Barta's bound for the XXZ model on a 17-site fragment of the honeycomb lattice

For 17 spins 1/2, H = Σ (SᵢˣSⱼˣ + SᵢʸSⱼʸ + 2 SᵢᶻSⱼᶻ) over 19 bonds: 1–3, 2–4, 3–4, 3–6, 4–7, 5–6, 5–8, 6–9, 7–10, 8–11, 9–10, 9–12, 10–13, 11–12, 12–14, 13–15, 14–15, 14–16, 15–17. Bound the lowest energy E with total Sᶻ = 1/2, and the step from E to the lowest energy with Sᶻ = 3/2.

Bounds are rounded outwards (lower ones down, upper ones up) unless marked “about”, and the stars' minima are rounded down. Errors and the step's range come from the printed bounds.

Rotating the sublattice {1,4,6,8,10,12,15,16} by π about z (Marshall) makes every exchange element −1/2, so E ≥ min Hψ/ψ for any ψ > 0 on the 24,310 configurations with 8 spins down. If a counts antiparallel bonds, ψ = 1 has Hψ/ψ = 9.5 − 1.5a. As a is at most 19 and averages 19×2×8×9/(17×16) = 171/17, −19 ≤ E ≤ −5.588.

Take ψ = tᵃ with t = 1.56. Exchanging an antiparallel bond's spins adds −½t^(the change in a) to the diagonal energy. The worst configuration at each a:
a | configurations | down spins of the worst | Hψ/ψ
19 | 1 | {1,4,6,8,10,12,15,16} | −9.5 − ½(6t⁻² + 6t⁻³ + 7t⁻⁴) ≥ −12.114
18 | 2 | {2,3,5,7,9,11,13,14} | −8.5 − ½(t⁻¹ + 6t⁻² + 5t⁻³ + 6t⁻⁴) ≥ −11.219
17 | 21 | {1,4,6,8,10,12,14,15} | −7.5 − ½(t² + 1 + 2t⁻¹ + 5t⁻² + 4t⁻³ + 4t⁻⁴) ≥ −11.750
16 | 76 | {1,4,6,8,10,11,15,16} | −6.5 − ½(t³ + 2 + 6t⁻² + 5t⁻³ + 2t⁻⁴) ≥ −11.459
15 | 286 | {1,4,6,8,9,10,15,16} | −5.5 − ½(t⁴ + 2 + 3t⁻¹ + 6t⁻² + 2t⁻³ + t⁻⁴) ≥ −12.004
14 | 814 | {1,4,6,7,8,12,14,15} | −4.5 − ½(t³ + t² + t + 3 + t⁻¹ + 5t⁻² + t⁻³ + t⁻⁴) ≥ −11.459
13 | 1750 | {1,2,8,9,10,12,15,16} | −3.5 − ½(t⁴ + 2t² + t + 1 + 2t⁻¹ + 4t⁻² + t⁻³ + t⁻⁴) ≥ −11.854
12 | 3134 | {3,4,6,7,8,12,14,15} | −2.5 − ½(t³ + 3t² + t + 3 + 2t⁻¹ + 2t⁻²) ≥ −11.381
11 | 4099 | {3…7,11,14,15} | −1.5 − ½(t⁴ + t³ + 2t² + t + 4 + t⁻¹ + t⁻²) ≥ −12.099
10 | 4449 | {1,2,6,8,9,10,13,16} | −0.5 − ½(t⁴ + 2t³ + 2t² + 3 + t⁻¹ + t⁻²) ≥ −11.718
9 | 3979 | {2,4,5,7,11,12,14,15} | 0.5 − ½(2t⁴ + t³ + t² + 2t + 2 + t⁻²) ≥ −11.303
8 | 2951 | {1,3,4,7,11,12,14,15} | 1.5 − ½(2t⁴ + t³ + 3t² + t + 1) ≥ −11.252
7 | 1726 | {1,2,8…13} | 2.5 − ½(2t⁴ + 2t³ + 3t²) ≥ −10.870
6 | 734 | {1,3,4,7,11,12,14,16} | 3.5 − ½(3t⁴ + t³ + 2t²) ≥ −9.716
5 | 230 | {2,4,7,9,10,12,14,16} | 4.5 − ½(3t⁴ + 2t³) ≥ −8.181
4 | 50 | {2,4,7,10,13,14,15,16} | 5.5 − ½(3t⁴ + t²) ≥ −4.601
3 | 8 | {1,3,5,6,8,9,11,12} | 6.5 − ½(3t⁴) ≥ −2.384
So E ≥ −12.114. Raising t worsens the row a = 11, and lowering it a = 19. Numerically, those values of a hold 0.33% and 53% of the true state's weight.

For comparison, a star of d bonds with Sᶻ = m has its lowest level at −Δ/4 − ½√((d+1)²/4 + (Δ² − 1)m²) if |m| ≤ (d − 1)/2, where Δ = 2 is the zz coupling. Its polarized states, at Δd/4, lie higher. H is the sum of the stars of 1, 2 and 3 bonds around {1,4,6,8,10,12,15,16}, with the minima −0.5 − 2/4, −0.5 − ½√(1.5² + 3×0.5²) and −0.5 − ½√(2² + 3×1²), so E ≥ −2×1 − 1.367 − 5×1.823 = −12.482.

The eigenvector certifies −11.12208 ≤ E ≤ −11.12207. Barta's and Rayleigh's bounds, each optimized, with parameters counted after symmetry and errors relative to that upper end:
  tᵃ (1 parameter): −12.111 (8.9%) and −10.156 (8.7%)
  a factor per bond and site (19 parameters, 0.3 s): −11.600 (4.3%) and −10.845 (2.5%)
  + pairs at distance 2 (35 parameters, 1 s): −11.460 (3.0%) and −11.023 (0.89%)
  + all pairs (72 parameters, 6 s): −11.294 (1.5%) and −11.080 (0.38%)
Rayleigh's best t is about 2.241, and at its unrounded value Barta's bound is about −45.0.

With 7 spins down, such functions give [−10.432, −10.057]. So by them alone the step lies between −10.432 + 11.08 = 0.648 and −10.057 + 11.294 = 1.237. That sector's eigenvector certifies [−10.13877, −10.13876], and the two eigenvectors narrow the difference to [0.9833, 0.98332].